Anticommuting sets for an Ising–XXZ model on a square

Each site has a spin ½ with Pauli matrices X, Y, Z, and a string is a product of these. Enclose the lowest eigenvalue E₀ of
  (a) H = 2Z₁Z₂ + Z₁Z₄ + Z₂Z₃ + 2Z₃Z₄ + 4X₂X₃ + 4Y₂Y₃ + 4X₁X₄ + 4Y₁Y₄
  (b) H = 3Z₁Z₂ + 3Z₁Z₄ + 3Z₂Z₃ + 3Z₃Z₄ + 4X₃X₄ + 4Y₃Y₄ + 4X₁X₂ + 4Y₁Y₂

Bounds are rounded outwards (lower ones down, upper ones up). Percentages come from the rounded numbers as printed.

(a) Giving each term its own lowest eigenvalue, E₀ ≥ −22. These terms anticommute:
  Z₁Z₂ with X₂X₃, Y₂Y₃, X₁X₄, Y₁Y₄
  Z₃Z₄ with X₂X₃, Y₂Y₃, X₁X₄, Y₁Y₄
A sum Σ aP of mutually anticommuting strings squares to Σ a², so it is at least −√(Σ a²). Splitting the terms into such groups,
  2Z₁Z₂ + 4X₂X₃ ≥ −√(4 + 16) = −2√5
  2Z₃Z₄ + 4Y₁Y₄ ≥ −√(4 + 16) = −2√5
  Z₂Z₃ + 4Y₂Y₃ + 4X₁X₄ + Z₁Z₄ ≥ −10 (term by term)
and E₀ ≥ −10 − 4√5 ≥ −18.9443.

Putting a = ⟨P⟩ gives Σ⟨P⟩² ≤ 1 on any such set. These inequalities can be added with weights, even where the sets overlap. The weighted sets
  4 × {Z₁Z₂, X₂X₃}
  1 × {Z₂Z₃}
  4 × {Z₁Z₂, Y₂Y₃}
  1 × {Z₁Z₄}
  4 × {Z₃Z₄, X₁X₄}
  4 × {Z₃Z₄, Y₁Y₄}
add up to 8⟨Z₁Z₂⟩² + ⟨Z₁Z₄⟩² + ⟨Z₂Z₃⟩² + 8⟨Z₃Z₄⟩² + 4⟨X₂X₃⟩² + 4⟨Y₂Y₃⟩² + 4⟨X₁X₄⟩² + 4⟨Y₁Y₄⟩² ≤ 18. By Cauchy–Schwarz, with each squared coupling divided by its coefficient in that sum,
  ⟨H⟩² ≤ 18·(4/8 + 1 + 1 + 4/8 + 16/4 + 16/4 + 16/4 + 16/4) = 342,
so E₀ ≥ −3√38 ≥ −18.4933.

For an upper bound, start from the state with X₂X₃ = Y₂Y₃ = X₁X₄ = Y₁Y₄ = −1. With c = cos θ and s = sin θ, U = exp(iθG/2) has U†PU = cP + i·sPG if P anticommutes with G. Apply U for
  G = Y₁Z₃X₄, c₁ = 40/41, s₁ = −9/41
Only products of the fixed strings have nonzero means in the starting state, so ⟨Z₁Z₂⟩ = ⟨Z₃Z₄⟩ = s₁ = −9/41, ⟨Z₁Z₄⟩ = ⟨Z₂Z₃⟩ = −1, ⟨X₂X₃⟩ = ⟨Y₂Y₃⟩ = ⟨X₁X₄⟩ = ⟨Y₁Y₄⟩ = −c₁ = −40/41. This gives ⟨H⟩ = 2·(−9/41) − 1 − 1 + 2·(−9/41) + 4·(−40/41) + 4·(−40/41) + 4·(−40/41) + 4·(−40/41) = −758/41 ≤ −18.4878.

Hence −18.4933 ≤ E₀ ≤ −18.4878, a gap of 0.030% of the trial energy's depth below the spectrum's mean (at 0). Numerically (uncertified) E₀ ≈ −18.49242, so the upper bound has 84% of the slack.

(b) Term by term, E₀ ≥ −28. These terms anticommute:
  Z₁Z₄ with X₃X₄, Y₃Y₄, X₁X₂, Y₁Y₂
  Z₂Z₃ with X₃X₄, Y₃Y₄, X₁X₂, Y₁Y₂
Grouping the terms,
  3Z₂Z₃ + 4Y₃Y₄ ≥ −√(9 + 16) = −5
  4X₃X₄ + 3Z₁Z₄ ≥ −√(16 + 9) = −5
  4X₁X₂ + 3Z₁Z₂ + 4Y₁Y₂ + 3Z₃Z₄ ≥ −14 (term by term)
and E₀ ≥ −24.

The weighted sets
  2 × {Z₁Z₂}
  3 × {Z₂Z₃, X₁X₂}
  3 × {Z₂Z₃, Y₁Y₂}
  3 × {Z₁Z₄, X₃X₄}
  2 × {Z₃Z₄}
  3 × {Z₁Z₄, Y₃Y₄}
add up to 2⟨Z₁Z₂⟩² + 6⟨Z₁Z₄⟩² + 6⟨Z₂Z₃⟩² + 2⟨Z₃Z₄⟩² + 3⟨X₃X₄⟩² + 3⟨Y₃Y₄⟩² + 3⟨X₁X₂⟩² + 3⟨Y₁Y₂⟩² ≤ 16. By Cauchy–Schwarz,
  ⟨H⟩² ≤ 16·(9/2 + 9/6 + 9/6 + 9/2 + 16/3 + 16/3 + 16/3 + 16/3) = 1600/3,
so E₀ ≥ −40√3/3 ≥ −23.0941.

For an upper bound, start from the state with X₁X₂ = Z₁Z₂ = X₃X₄ = Y₃Y₄ = −1. Apply U for
  G = Z₁X₃Y₄, c₁ = 12/13, s₁ = 5/13
Then ⟨Z₁Z₂⟩ = ⟨Z₃Z₄⟩ = −1, ⟨Z₁Z₄⟩ = ⟨Z₂Z₃⟩ = −s₁ = −5/13, ⟨X₃X₄⟩ = ⟨Y₃Y₄⟩ = ⟨X₁X₂⟩ = ⟨Y₁Y₂⟩ = −c₁ = −12/13. This gives ⟨H⟩ = 3·(−1) + 3·(−5/13) + 3·(−5/13) + 3·(−1) + 4·(−12/13) + 4·(−12/13) + 4·(−12/13) + 4·(−12/13) = −300/13 ≤ −23.0769.

Hence −23.0941 ≤ E₀ ≤ −23.0769, a gap of 0.075% of the trial energy's depth below the spectrum's mean (at 0). Numerically E₀ ≈ −23.0880, so the upper bound has 65% of the slack. In the numerical ground state the sets have Σ⟨P⟩² ≈ 1.00, 1.00, 1.00, 1.00, 1.00, 1.00. Equality in the bound would need, among other things, ⟨Z₁Z₂⟩ ≈ −1.04 and ⟨Z₃Z₄⟩ ≈ −1.04, where that state has −1.00 and −1.00.